A Robin wall in a quartic potential

(a) A particle on x > 0, with ψ′(0) = −(1/4)ψ(0), has H = −d²/dx² + V with V = x⁴/2 (ħ²/2m = 1). Enclose its lowest energy E₀.
(b) As in (a), with V = 2x⁴.

Bounds are rounded outwards (lower ones down, upper ones up). Gaps and percentages come from the rounded numbers as printed.

(a) The energy is ∫(ψ′² + Vψ²) − (1/4)ψ(0)². Completing the square with any W gives ∫((ψ′ + Wψ)² + Uψ²), with U = V + W′ − W², plus a boundary term. The boundary term is (W(0) − 1/4)ψ(0)², so W(0) = 1/4 gives E₀ ≥ inf U.

For W = 1/4, U = x⁴/2 − 1/16, and
  U + 1/16 = x⁴/2 ≥ 0
so E₀ ≥ −1/16 > −0.063.

With W = 1/4 + ax, inf U is largest near a = 0.585. For W = 1/4 + x/2, U = x⁴/2 + 1/2 − (x²/4 + x/4 + 1/16), and
  U − 1/4 = x⁴/2 − x²/4 − x/4 + 3/16 = (x − 2/3)²(x²/2 + 2x/3 + 5/12) + x/108 + 1/432 ≥ 0
so E₀ ≥ 1/4 = 0.25.

With W = 1/4 + ax + bx², inf U is largest near a = 0.526 and b = 0.322. For W = 1/4 + 13x/25 + 9x²/25, U = x⁴/2 + 18x/25 + 13/25 − (81x⁴/625 + 234x³/625 + 563x²/1250 + 13x/50 + 1/16), and
  U − 183/400 = x(x − 1)²(463x/1250 + 181/8750) + (121/350)x(x − 62/55)² ≥ 0
so E₀ ≥ 183/400 > 0.457.

Upper bound. In this form of the energy a trial state needs no condition at 0. Take ψ = (1 + 2x)φ with φ = e^(−2x), so that ψ′/φ = −4x. Averaging over the normalized φ², ⟨xⁿ⁺¹⟩/⟨xⁿ⟩ = (n + 1)/4, so ⟨x⟩ = 1/4, ⟨x²⟩ = 1/8, ⟨x⁴⟩ = 3/32, ⟨x⁵⟩ = 15/128 and ⟨x⁶⟩ = 45/256. Then
  norm = ⟨4x² + 4x + 1⟩ = 1/2 + 1 + 1 = 5/2
  kinetic = ⟨16x²⟩ = 2
  potential = ⟨2x⁶ + 2x⁵ + x⁴/2⟩ = 45/128 + 15/64 + 3/64 = 81/128
Also ψ(0)²/∫φ² = 4, so E₀ ≤ (2 + 81/128 − 1)/(5/2) = 209/320 < 0.654.

Take ψ = (1 + 5x/2 + 11x²/2)φ with φ = e^(−3x), so that ψ′/φ = −33x²/2 + 7x/2 − 1/2. Averaging over the normalized φ², ⟨xⁿ⁺¹⟩/⟨xⁿ⟩ = (n + 1)/6, so ⟨x⟩ = 1/6, ⟨x²⟩ = 1/18, ⟨x³⟩ = 1/36, ⟨x⁴⟩ = 1/54, ⟨x⁵⟩ = 5/324, ⟨x⁶⟩ = 5/324, ⟨x⁷⟩ = 35/1944 and ⟨x⁸⟩ = 35/1458. Then
  norm = ⟨121x⁴/4 + 55x³/2 + 69x²/4 + 5x + 1⟩ = 121/216 + 55/72 + 23/24 + 5/6 + 1 = 889/216
  kinetic = ⟨1089x⁴/4 − 231x³/2 + 115x²/4 − 7x/2 + 1/4⟩ = 121/24 − 77/24 + 115/72 − 7/12 + 1/4 = 223/72
  potential = ⟨121x⁸/8 + 55x⁷/4 + 69x⁶/8 + 5x⁵/2 + x⁴/2⟩ = 4235/11664 + 1925/7776 + 115/864 + 25/648 + 1/108 = 9233/11664
Also ψ(0)²/∫φ² = 6, so E₀ ≤ (223/72 + 9233/11664 − 3/2)/(889/216) = 27863/48006 < 0.581.

So 0.457 ≤ E₀ ≤ 0.581, a gap of 21% of the height above the sum of min V and the bare contact level (0.596). Numerically (uncertified) E₀ ≈ 0.5336. On the same scale the lower bounds −0.063, 0.250 and 0.457 miss it by 100%, 48% and 13%, and the upper bounds 0.654 and 0.581 by 20% and 8.0%.

(b) The boundary term is (W(0) − 1/4)ψ(0)², so W(0) = 1/4 gives E₀ ≥ inf U.

For W = 1/4, U = 2x⁴ − 1/16, and
  U + 1/16 = 2x⁴ ≥ 0
so E₀ ≥ −1/16 > −0.07.

With W = 1/4 + ax, inf U is largest near a = 0.996. For W = 1/4 + x, U = 2x⁴ + 1 − (x² + x/2 + 1/16), and
  U − 21/40 = 2x⁴ − x² − x/2 + 33/80 = 2(x² − 3/8)² + (1/2)(x − 1/2)² + 1/160 ≥ 0
so E₀ ≥ 21/40 > 0.52.

With W = 1/4 + ax + bx², inf U is largest near a = 0.901 and b = 0.621. For W = 1/4 + 9x/10 + 3x²/5, U = 2x⁴ + 6x/5 + 9/10 − (9x⁴/25 + 27x³/25 + 111x²/100 + 9x/20 + 1/16), and
  U − 67/80 = 41x⁴/25 − 27x³/25 − 111x²/100 + 3x/4 = x(x − 3/4)²(41x/25 + 477/400) + (3/16)x(x − 13/20)² ≥ 0
so E₀ ≥ 67/80 > 0.83.

Upper bound. Take ψ = (1 + 5x/2)φ with φ = e^(−5x/2), so that ψ′/φ = −25x/4. Averaging over the normalized φ², ⟨xⁿ⁺¹⟩/⟨xⁿ⟩ = (n + 1)/5, so ⟨x⟩ = 1/5, ⟨x²⟩ = 2/25, ⟨x⁴⟩ = 24/625, ⟨x⁵⟩ = 24/625 and ⟨x⁶⟩ = 144/3125. Then
  norm = ⟨25x²/4 + 5x + 1⟩ = 1/2 + 1 + 1 = 5/2
  kinetic = ⟨625x²/16⟩ = 25/8
  potential = ⟨25x⁶/2 + 10x⁵ + 2x⁴⟩ = 72/125 + 48/125 + 48/625 = 648/625
Also ψ(0)²/∫φ² = 5, so E₀ ≤ (25/8 + 648/625 − 5/4)/(5/2) = 14559/12500 < 1.17.

So 0.83 ≤ E₀ ≤ 1.17, a gap of 33% of the height above the sum of min V and the bare contact level (1.02). Numerically (uncertified) E₀ ≈ 0.956. On the same scale the lower bounds −0.07, 0.52 and 0.83 miss it by 101%, 43% and 12%, and the upper by 21%.